Ground-state bootstrap of two planar rotors with nematic coupling

The angles φⱼ have period 2π, and nⱼ = −i ∂/∂φⱼ has no cut-off. H = n₁² + n₂² + V, with
  V = cos(φ₁ − φ₂) − 2 cos 3φ₂ − 2 cos(2φ₁ − 2φ₂).
Bound the ground energy E₀ on both sides.

Bounds are rounded outwards (lower ones down, upper ones up). Gaps and growth factors come from the printed numbers.

The ground state is invariant under (φ₁, φ₂) → (−φ₁, −φ₂). For an angle θ, write i[H, θ] = 2κm with [θ, m] = i, and V′ = i[m, V]. The stationarity of m sin tθ is the recursion 2κt⟨m cos tθ m⟩ = ⟨V′ sin tθ⟩ − ½κt³⟨cos tθ⟩. For instance, at t = 1:
  θ = 2φ₁ − 2φ₂: κ = 8, m = 0.25n₁ − 0.25n₂, V′ = −0.5 sin(φ₁ − φ₂) − 1.5 sin 3φ₂ + 2 sin(2φ₁ − 2φ₂)
    ⟨m cos θ m⟩ = (4 − ⟨cos(φ₁ − φ₂)⟩ + 3⟨cos(2φ₁ + φ₂)⟩ − 16⟨cos(2φ₁ − 2φ₂)⟩ + ⟨cos(3φ₁ − 3φ₂)⟩ − 3⟨cos(2φ₁ − 5φ₂)⟩ − 4⟨cos(4φ₁ − 4φ₂)⟩)/64
  θ = φ₁ − φ₂: κ = 2, m = 0.5n₁ − 0.5n₂, V′ = −sin(φ₁ − φ₂) − 3 sin 3φ₂ + 4 sin(2φ₁ − 2φ₂)
    ⟨m cos θ m⟩ = −0.125 + 0.25⟨cos(φ₁ − φ₂)⟩ + 0.375⟨cos(φ₁ + 2φ₂)⟩ + 0.125⟨cos(2φ₁ − 2φ₂)⟩ − 0.375⟨cos(φ₁ − 4φ₂)⟩ − 0.5⟨cos(3φ₁ − 3φ₂)⟩
  θ = 3φ₂: κ = 9, m = (1/3)n₂, V′ = (sin(φ₁ − φ₂) + 6 sin 3φ₂ − 4 sin(2φ₁ − 2φ₂))/3
    ⟨m cos θ m⟩ = (6 + 4⟨cos(2φ₁ + φ₂)⟩ − ⟨cos(φ₁ + 2φ₂)⟩ − 27⟨cos 3φ₂⟩ + ⟨cos(φ₁ − 4φ₂)⟩ − 6⟨cos 6φ₂⟩ − 4⟨cos(2φ₁ − 5φ₂)⟩)/108

For a real periodic F, H is the local energy ε = (H exp F)/exp F plus a positive form in the operators ∂ⱼ − ∂ⱼF. Take
  F = −0.55 cos(φ₁ − φ₂) + 0.16 cos 3φ₂ + 0.12 cos(2φ₁ − 2φ₂)
  ∂₁F = 0.55 sin(φ₁ − φ₂) − 0.24 sin(2φ₁ − 2φ₂)
  ∂₂F = −0.55 sin(φ₁ − φ₂) − 0.48 sin 3φ₂ + 0.24 sin(2φ₁ − 2φ₂)
  ε = −0.4753 + 0.164 cos(φ₁ − φ₂) − 0.1152 cos(2φ₁ + φ₂) + 0.264 cos(φ₁ + 2φ₂) − 0.56 cos 3φ₂ − 0.7375 cos(2φ₁ − 2φ₂) − 0.264 cos(φ₁ − 4φ₂) − 0.264 cos(3φ₁ − 3φ₂) + 0.1152 cos 6φ₂ + 0.1152 cos(2φ₁ − 5φ₂) + 0.0576 cos(4φ₁ − 4φ₂)
A sum of squares proves ε ≥ −1.77, so E₀ ≥ −1.77. With more harmonics,
  F = −0.56 cos(φ₁ − φ₂) − 0.07 cos(φ₁ + 2φ₂) + 0.17 cos 3φ₂ + 0.18 cos(2φ₁ − 2φ₂) + 0.03 cos(φ₁ − 4φ₂) + 0.01 cos(3φ₁ − 3φ₂)
  ε = −0.59405 + 0.2718 cos(φ₁ − φ₂) + 0.0099 cos 3φ₁ − 0.2273 cos(2φ₁ + φ₂) − 0.1184 cos(φ₁ + 2φ₂) − 0.3468 cos 3φ₂ − 0.1981 cos(2φ₁ − 2φ₂) + 0.0021 cos(4φ₁ − φ₂) + 0.1992 cos(φ₁ − 4φ₂) − 0.2232 cos(3φ₁ − 3φ₂) + 0.01225 cos(2φ₁ + 4φ₂) − 0.0714 cos(φ₁ + 5φ₂) + 0.11535 cos 6φ₂ + 0.0975 cos(2φ₁ − 5φ₂) + 0.096 cos(4φ₁ − 4φ₂) + 0.0612 cos(φ₁ − 7φ₂) + 0.0693 cos(3φ₁ − 6φ₂) + 0.0216 cos(5φ₁ − 5φ₂) + 0.00765 cos(2φ₁ − 8φ₂) + 0.0045 cos(4φ₁ − 7φ₂) + 0.0009 cos(6φ₁ − 6φ₂)
Now ε ≥ −1.36, so E₀ ≥ −1.36.

At level L, an operator O combines products of up to L of V's exponentials, and of up to L − 1 with one nⱼ. Every state has ⟨O†O⟩ ≥ 0, and the ground state is stationary and has ⟨O†[H, O]⟩ ≥ 0 too. The least and greatest ⟨H⟩ that they allow bound E₀, by exactly checked semidefinite duals. The gap is from the lower bound to the best trial energy, relative to the energy gained from V, −E₀ ≈ 0.889.

L | operators | lower, from ⟨O†O⟩ alone | lower | upper | gap | seconds
1 | 9 | −1.420 | −1.116 | none | 0.26 | 0.08
2 | 35 | −0.902 | −0.8907 | 3.919 | 0.0019 | 0.3
3 | 85 | −0.88935 | −0.88904285 | 1.343 | 3.4×10⁻⁷ | 5

Trial states give E₀ ≤ −0.412 (a product state) and E₀ ≤ −0.88904255 (all |nⱼ| ≤ 15). With constraints left out at level 2:

restriction | lower | distance from the best trial energy grows by
no exponential multiplies an nⱼ | −0.912 | ×14
⟨O†[H, O]⟩ ≥ 0 only at level 1, stationarity kept | −0.8967 | ×4.6
no product of two exponentials | −0.916 | ×16
no new operator uses 2φ₁ − 2φ₂ | −0.926 | ×22
no new operator uses φ₁ − φ₂ | −0.914 | ×15

The constraints bound other means too. The last two columns are uncertified.

mean of | certified at level 2, with ⟨H⟩ ≤ the trial energy | an optimum of ⟨O†O⟩ ≥ 0 at level 1 | product state
cos(2φ₁ − 2φ₂) | [0.337, 0.348] | 0.48 | 0.22
cos(φ₁ − φ₂) | [−0.674, −0.637] | −0.57 | −0.62
cos 3φ₂ | [0.238, 0.259] | 0.40 | 0.34
n₁² | [0.352, 0.383] | 0.37 | 0.47
n₁n₂ | [−0.320, −0.293] | −0.20 | 0 within 10⁻⁴
n₂² | [0.558, 0.608] | 0.53 | 0.85

Second-order perturbation theory gives −0.722, which is provably too high.